The scattering length of the potential e^(−r) − e^(−3r/2)/2 in the s wave, bounded by its Born series

In the continuum in three dimensions, H = −∇² + g v(r) (ħ = 1, mass ½), with v(r) = e^(−r) − e^(−3r/2)/2. At zero energy and ℓ = 0 the radial function R approaches 1 − a/r. How tightly do N Born terms confine a at g = 50 and g = −1.68, and what changes with v multiplied by e^(−r)?

Bounds are rounded outwards (lower ones down, upper ones up), as is the limit on the eigenvalues x, but coefficients in formulas go to the nearest. Percentages, except shares of μ, come from the printed numbers.

Expand r R = Σ(−g)ⁿfₙ from the free solution f₀ = r. Later orders are bounded and solve −fₙ₊₁″ = v fₙ with fₙ₊₁(0) = 0. Then a = m₀g − m₁g² + m₂g³ − …, with mₙ = fₙ₊₁(∞).

v f₀ = r e^(−r) − r e^(−3r/2)/2
f₁ = 46/27 − (2 + r)e^(−r) + (8/27 + 2r/9)e^(−3r/2)
m₀ = 46/27 ≈ 1.703704
v f₁ = 46e^(−r)/27 − 23e^(−3r/2)/27 − (2 + r)e^(−2r) + (35/27 + 13r/18)e^(−5r/2) − (4/27 + r/9)e^(−3r)
f₂ = 103307/121500 − 46e^(−r)/27 + 92e^(−3r/2)/243 + (3/4 + r/4)e^(−2r) − (1012/3375 + 26r/225)e^(−5r/2) + (2/81 + r/81)e^(−3r)
m₁ = 103307/121500 ≈ 0.8502634
m₂ ≈ 0.4591295, m₃ ≈ 0.2505805, m₄ ≈ 0.1369999, m₅ ≈ 0.07492485, m₆ ≈ 0.04097843

These are moments of a positive measure μ on the eigenvalues x of the Birman–Schwinger kernel K = √v (−∇²)⁻¹ √v, and a = ∫ g dμ/(1 + gx). Here Tr K = 7/9 ≈ 0.77778 and Tr K² = 1261/4050 ≈ 0.31136, which exceeds each x², so 0 < x < 1/1.79. For g > −1.79, Jensen's inequality for dμ shows that (46g/27)/(1 + 103307g/207000) is below a for repulsion and above it for attraction. For x dμ it gives a ≤ 46g/27 − (103307g²/121500)/(1 + 0.539985g). For (1 − 1.79x)dμ, whose mean is (m₁ − 1.79m₂)/(m₀ − 1.79m₁) ≈ 0.156392, it gives a ≥ 0.252386g/(1 + 0.156392g) + 1.45132g/(1 + 100g/179). With m₀m₂ − m₁² ≈ 0.059273, m₀m₃ − m₁m₂ ≈ 0.036534 and m₁m₃ − m₂² ≈ 0.0022595, the two-point Gauss rule sharpens the first formula to (46g/27 + 0.199845g²)/(1 + 0.616368g + 0.0381203g²). Decimals are shown rounded, while these formulas, the Born sums and the bounds use unrounded ones. The tables use such rules for N moments, fixing nodes at the ends of the range as needed (Radau, Lobatto), and gaps are relative to a as found by direct integration.

At g = 50 the series diverges, its radius being below m₀/m₁ ≈ 2.004:
N | Born sum | lower | upper | gap
1 | 85.19 | 2.94 | 85.2 | 1630%
2 | −2040 | 3.28 | 11.72 | 167%
3 | 55350 | 3.93 | 9.27 | 106%
4 | −1511000 | 4.60 | 8.23 | 72%
5 | 4.130×10⁷ | 4.63 | 5.44 | 16%
6 | −1.129×10⁹ | 4.980 | 5.40 | 8.3%
7 | 3.088×10¹⁰ | 4.984 | 5.074 | 1.8%
Direct integration (uncertified) gives 5.044, so the upper bound has 88% of the slack at N = 4.

At g = −1.68 the sector has no bound state, since 1.68 < 1.79:
N | Born sum | lower | upper | gap
1 | −2.862 | −46.6 | −2.8 | 137%
2 | −5.262 | −42.0 | −17.7 | 76%
3 | −7.439 | −40.3 | −28.7 | 36%
4 | −9.435 | −38.7 | −31.87 | 21%
5 | −11.27 | −33.7 | −32.0186 | 5.3%
6 | −12.95 | −32.14 | −32.02611 | 0.36%
7 | −14.50 | −32.0286 | −32.0262722 | 0.0073%
Direct integration (uncertified) gives −32.0262763, so the four-term sum misses by 71% and the Gauss rule by 0.49%.

With v multiplied by e^(−r):
v f₀ = r e^(−2r) − r e^(−5r/2)/2
f₁ = 93/500 − (1/4 + r/4)e^(−2r) + (8/125 + 2r/25)e^(−5r/2)
m₀ = 93/500 = 0.186
v f₁ = 93e^(−2r)/500 − 93e^(−5r/2)/1000 − (1/4 + r/4)e^(−4r) + (189/1000 + 41r/200)e^(−9r/2) − (4/125 + r/25)e^(−5r)
f₂ = 1171949/58320000 − 93e^(−2r)/2000 + 93e^(−5r/2)/6250 + (3/128 + r/64)e^(−4r) − (2521/182250 + 41r/4050)e^(−9r/2) + (6/3125 + r/625)e^(−5r)
m₁ = 1171949/58320000 ≈ 0.02009515
m₂ ≈ 0.002353935, m₃ ≈ 0.0002788368
Now Tr K = 17/100 = 0.17 and Tr K² = 23809/1620000 ≈ 0.014697, so 0 < x < 1/8.2. For g > −8.2, 0.0305934g/(1 + 0.0373651g) + 0.155407g/(1 + 5g/41) ≤ a ≤ 93g/500 − 0.0200951g²/(1 + 0.117139g). At g = 50 that is 1.62 ≤ a ≤ 1.98, around the integrated 1.763, a gap of 20% instead of 106%. The Gauss rule (93g/500 + 0.00484358g²)/(1 + 0.134079g + 0.00183014g²) gives a ≥ 1.743. Numerically, the largest x is 1/8.423 instead of 1/1.828, and its share of μ 90% again.